A sum of squares for a Heisenberg magnet on two triangles that share a side

Site i has spin sᵢ and spin vector Sᵢ (ħ = 1). Enclose the lowest eigenvalue E₀ of
  H = −S₁·S₂ − S₁·S₃ + S₂·S₃ − S₂·S₄ − S₃·S₄, with all spins 1/2

The aim is to write the energy as a constant plus squares A†A, whose means cannot be negative. Write [i j] for 4Sᵢ·Sⱼ. For spins ½, [i j]² = 3 − 2[i j] and [i j][j k] + [j k][i j] = 2[i k]. H is unchanged by the site permutations (1 4) and (2 3). Average the ground state over the group that these generate, and write ≃ between operators that then have equal means. Let K = 4H ≃ −4[1 2] + [2 3], and take
  A₁ = 3 + [2 3] − 2[2 4] − 2[3 4]
    A₁² = 36 + 12[2 3] − 24[2 4] − 24[3 4] ≃ 36 + 12[2 3] − 48[1 2]
Let W = A₁², and compare it with the energy term by term:
operator | coefficient in W | in 12K
[1 2] | −48 | −48
[2 3] | 12 | 12
1 | 36 | 0
So 12K ≃ W − 36. As ⟨W⟩ ≥ 0, 4E₀ ≥ −3.

For an upper bound, take the state with
  S₁ᶻ = S₂ᶻ = S₃ᶻ = S₄ᶻ = 1/2
A bond between separate factors of the state gives ⟨Sᵢᶻ⟩⟨Sⱼᶻ⟩. This gives ⟨H⟩ = −(1/2)·(1/2) − (1/2)·(1/2) + (1/2)·(1/2) − (1/2)·(1/2) − (1/2)·(1/2) = −3/4 = −0.75. The bounds meet, so E₀ = −3/4 = −0.75.